The 5dσ level of ArH¹⁸⁺ at R = 0.8 bohr

An electron in ℝ³ has H = −½Δ − 18/r_A − 1/r_B in atomic units, with A and B fixed 0.8 apart. In ξ = (r_A+r_B)/0.8 and η = (r_B−r_A)/0.8, 5dσ has axial angular momentum m = 0, 2 nodes in ξ and 2 nodes in η. We enclose the 5dσ eigenvalue E.

Bounds are rounded outwards (lower ones down, upper ones up). Gaps and percentages come from the printed numbers, unless stated otherwise.

At R = 0 the level is the 5d state of charge 19, at −361/50. 3sσ, 4pσ and 5dσ never cross, so at large R they end at −18 (n = 3 on A), −81/8 (n = 4 on A) and −162/25 (n = 5 on A), 5dσ with parabolic numbers n₁ = 2, n₂ = 2.

With E = −(25/8)p², 2r_Ar_B(H−E) splits into
X = −∂(ξ²−1)∂ + p²(ξ²−1) − 15.2ξ on ξ > 1 and Y = −∂(1−η²)∂ + p²(1−η²) − 13.6η on |η| < 1.
Let α be X's third eigenvalue, and β Y's third. Both grow with p, and they cancel at the p of 5dσ. So any p and λ with α ≥ λ ≥ −β prove E ≥ −(25/8)p², and the reverse inequalities prove the reverse.

For a lower bound take p = 1.525 and λ = −9.7, and put ν = 15.2/2p = 304/61 and x = 3.05(ξ−1). Expand in Laguerre functions, f = e^(−x/2) Σ cₖLₖ(x). X is the diagonal 6.1(k+1/2) − ν(ν−1) − 15.2, plus D†D with D = x d/dx + x/2 − 243/61. D†D is a sum of squares that link neighbouring k. Dropping the squares that reach k ≥ 5 can only lower X + 9.7. It leaves a diagonal tail ≥ 8.19 and this form, exact in the proof and rounded here:
−22.30c₀² − 16.20c₁² − 10.10c₂² − 4.003c₃² + 2.097c₄² + (3.984c₀ + c₁)² + (2.984c₁ + 2c₂)² + (1.984c₂ + 3c₃)² + (0.9836c₃ + 4c₄)².
Gaussian elimination, here and below on the exact form, gives the pivots −6.43 (c₀), −3.83 (c₁), 7.12 (c₂), 0.990 (c₃), 2.47 (c₄). Each negative one counts an eigenvalue under λ, and with 2 negative pivots, α ≥ −9.7.

On series Σ (2l+1)uₗPₗ(η) of Legendre polynomials, Y − 9.7 has the form Σ [(2l+1)(l²+l−23.3)uₗ² + 13.6(l+1)(uₗ−uₗ₊₁)² + 2.325625(l+1)(l+2)(uₗ−uₗ₊₂)²/(2l+3)]. Dropping the squares that reach l ≥ 8 leaves a tail ≥ 48.7 and this symmetric 8×8 band matrix:
l | diagonal | to l+1 | to l+2 | pivot
0 | −8.150 | −13.6 | −1.550 | −8.15
1 | −20.31 | −27.2 | −2.791 | 2.39
2 | −12.96 | −40.8 | −3.987 | −267
3 | 24.06 | −54.4 | −5.168 | 39.0
4 | 103.0 | −68 | −6.343 | 30.0
5 | 236.0 | −81.6 | −7.514 | 47.5
6 | 426.2 | −95.2 | – | 225
7 | 593.2 | – | – | 538
With 2 negative pivots, β ≥ 9.7 and E ≥ −(25/8)(1.525)² ≥ −7.268.

For an upper bound keep every square, but set the coefficients with k ≥ 5 or l ≥ 8 to zero, which can only raise α and β. At p = 1.52, λ = −9.76 and ν = 5, X + 9.76 gives
−22.4c₀² − 16.32c₁² − 10.24c₂² − 4.16c₃² + 1.92c₄² + (4c₀ + c₁)² + (3c₁ + 2c₂)² + (2c₂ + 3c₃)² + (c₃ + 4c₄)²,
with pivots −6.40 (c₀), −3.82 (c₁), 7.18 (c₂), 0.829 (c₃), −1.38 (c₄), so α < −9.76. Y − 9.76 gives Σ [(2l+1)(l²+l−23.36)uₗ² + 13.6(l+1)(uₗ−uₗ₊₁)² + 2.3104(l+1)(l+2)(uₗ−uₗ₊₂)²/(2l+3)]:
l | diagonal | to l+1 | to l+2 | pivot
0 | −8.220 | −13.6 | −1.540 | −8.22
1 | −20.51 | −27.2 | −2.772 | 1.99
2 | −13.30 | −40.8 | −3.961 | −318
3 | 23.59 | −54.4 | −5.134 | 37.5
4 | 102.4 | −68 | −6.301 | 26.2
5 | 235.2 | −81.6 | −7.464 | 17.9
6 | 434.0 | −95.2 | – | −125
7 | 710.8 | – | – | 858
With 3 negative pivots, β < 9.76 and E < −7.220.

Keeping N Laguerre and L Legendre terms, and tuning p, gives these bounds on E. The spreads are the distances between the two bounds on α, and on β, at the true p.
N | L | α spread | β spread | lower | upper | gap/(−E) | time
0 | 0 | – | – | −23.9 | none | – | 5 ms
4 | 4 | 0.2 | 5 | −8.82 | −6.39 | 34% | 8 ms
4 | 6 | 0.2 | 0.4 | −7.38 | −7.12 | 3.6% | 8 ms
5 | 8 | 2×10⁻⁷ | 0.002 | −7.23199 | −7.23134 | 0.0090% | 10 ms
5 | 10 | 2×10⁻⁷ | 1×10⁻⁶ | −7.23138487 | −7.23138433 | 7.5×10⁻⁶% | 9 ms
The first row, with no squares, solves 10p + 7.6/p − 57.76/p² = 22.8. With long cuts but one whole group of squares omitted, the bound is −16.5 without 13.6(1−η) (128% too low), −10.3 without D†D (42% too low) and −7.93 without p²(1−η²) (9.7% too low).

Uncertified, the eigenfunctions of X and Y for 5dσ have ⟨ξ⟩ = 2.355, ⟨ξ²⟩ = 8.118, ⟨η⟩ = −0.058 and ⟨η²⟩ = 0.339. So ⟨1/r_A⟩ = (5/2)(2.355 − 0.058)/(8.118 − 0.339) = 0.738, ⟨1/r_B⟩ = (5/2)(2.355 + 0.058)/(8.118 − 0.339) = 0.775. Their unrounded values give ⟨−½Δ⟩ = 6.84 and, by the virial theorem, dE/dR = 0.49.

Going through the components of 5d, cuts that reach a gap of 0.01% before rounding give:
level | ξ, η nodes | p | N | L | E
5dσ | 2, 2 | 1.5 | 5 | 8 | [−7.2320, −7.2313]
5dπ | 2, 1 | 1.5 | 5 | 7 | [−7.0846, −7.0840]
5dδ | 2, 0 | 1.5 | 4 | 6 | [−7.0046, −7.0042]
This proves 5dσ < 5dπ < 5dδ.